Spectral gap of a quantum graph with 14 vertices and 16 wires

The wires are AB, AD, AI, DG, FH, FI, HM of length 1; BC, BE, CI, CK, DF, GJ, GL, HJ, JN of length 2. The Hamiltonian is −d²/dx², with ψ continuous and outgoing slopes that add up to zero at each vertex, so λ₁ = 0. Bound the gap λ₂. Does an extra wire raise it or lower it?

Bounds are rounded outwards (lower ones down, upper ones up). Percentages and ratios come from the printed bounds.

Cutting BE, CK, GL, HM or JN disconnects the graph, so rearrangement compares it only with an interval of the same length 25 (Nicaise): λ₂ ≥ π²/625 ≥ 0.0157.

From above, take ψ linear on each wire, with A = −3, B = −6, C = −8, D = 1, E = −8, F = 1, G = 5, H = 4, I = −3, J = 8, K = −10, L = 6, M = 4, N = 10.

wire | ℓ | ∫ψ′² | ∫ψ | ∫ψ²
AB | 1 | 9 | −9/2 | 21
AD | 1 | 16 | −1 | 7/3
AI | 1 | 0 | −3 | 9
BC | 2 | 2 | −14 | 296/3
BE | 2 | 2 | −14 | 296/3
CI | 2 | 25/2 | −11 | 194/3
CK | 2 | 2 | −18 | 488/3
DF | 2 | 0 | 2 | 2
DG | 1 | 16 | 3 | 31/3
FH | 1 | 9 | 5/2 | 7
FI | 1 | 16 | −1 | 7/3
GJ | 2 | 9/2 | 13 | 86
GL | 2 | 1/2 | 11 | 182/3
HJ | 2 | 8 | 12 | 224/3
HM | 1 | 0 | 4 | 16
JN | 2 | 2 | 18 | 488/3
all | 25 | 199/2 | −1 | 2636/3

With its mean removed, λ₂ ≤ (199/2)/(2636/3 − (−1)²/25) = 14925/131794 ≤ 0.1133.

On all such functions, ∫ψ′² − 0.111∫ψ² has the diagonal (2.889, 1.815, 1.278, 2.352, 0.426, 2.352, 1.815, 2.352, 2.352, 1.278, 0.426, 0.426, 0.963, 0.426) and the off-diagonals −1.0185 for ℓ = 1 and −0.537 for ℓ = 2. Of its pivots 2.89, 1.46, 1.08, 1.89, 0.179, 2.19, 1.18, 1.86, −0.405, 1.42, 0.678, 0.200, 0.380, 0.010, one is negative, so these functions' gap exceeds 0.111. The rest of a general ψ vanishes at the vertices, adds its energy without a cross term, and costs at least π²/4. By Cauchy–Schwarz, 1/λ₂ ≤ 1/0.111 + 4/π², so λ₂ ≥ 0.1062. Dividing the wires into equal elements, the same two arguments give:

length | nodes | lower | upper | width/upper | time
1 | 23 | 0.1081 | 0.1094 | 1.2% | 3 ms
1/2 | 48 | 0.10833 | 0.10864 | 0.29% | 4 ms
1/4 | 98 | 0.108371 | 0.108447 | 0.070% | 9 ms
1/8 | 198 | 0.108381 | 0.108401 | 0.018% | 30 ms

On a wire of length ℓ, a solution of energy k² is fixed by its end values, which allows an exact count. The number of levels below k² is Σ⌊kℓ/π⌋ plus the number of negative Gaussian pivots of the vertex matrix with diagonal Σ cot kℓ and off-diagonals −1/sin kℓ.

Here every kℓ is below π, so only the pivots count.

k | pivots, A to N | count
0.32921 | 8.78, 4.42, 3.27, 5.74, 0.538, 6.65, 3.59, 5.65, −1.27, 4.27, 2.05, 0.599, 1.15, 0.00017 | 1
0.32922 | 8.78, 4.42, 3.27, 5.74, 0.538, 6.65, 3.59, 5.65, −1.27, 4.27, 2.05, 0.599, 1.15, −1.7×10⁻⁵ | 2

The count alone gives 0.1083792 ≤ λ₂ ≤ 0.1083859, and its lower bound is 6.9 times the first one. The elements' best lower bound is sharper, so in all 0.108381 ≤ λ₂ ≤ 0.1083859.

An extra wire adds both a connection and some length. The same count is repeated for four of the 91 pairs of vertices, starting where the trial ψ differs most.

added | ℓ | trial ψ at its vertices | new λ₂ ≥ | new λ₂ ≤ | change of midpoint
KN | 1 | −10, 10 | 0.18053 | 0.18054 | +67%
KN | 3 | −10, 10 | 0.16201 | 0.16203 | +49%
KN | 8 | −10, 10 | 0.078736 | 0.078738 | −27%
FK | 1 | 1, −10 | 0.13325 | 0.13326 | +23%
FK | 3 | 1, −10 | 0.12177 | 0.12178 | +12%
FK | 8 | 1, −10 | 0.084923 | 0.084925 | −22%
AC | 1 | −3, −8 | 0.11653 | 0.11654 | +7.5%
AC | 3 | −3, −8 | 0.10502 | 0.10503 | −3.1%
AC | 8 | −3, −8 | 0.082750 | 0.082751 | −24%
CK | 1 | −8, −10 | 0.10192 | 0.10193 | −6.0%
CK | 3 | −8, −10 | 0.085626 | 0.085628 | −21%
CK | 8 | −8, −10 | 0.054738 | 0.054739 | −49%

Among these, the largest rise is 67%, for KN of length 1, and the largest fall is 49%, for CK of length 8.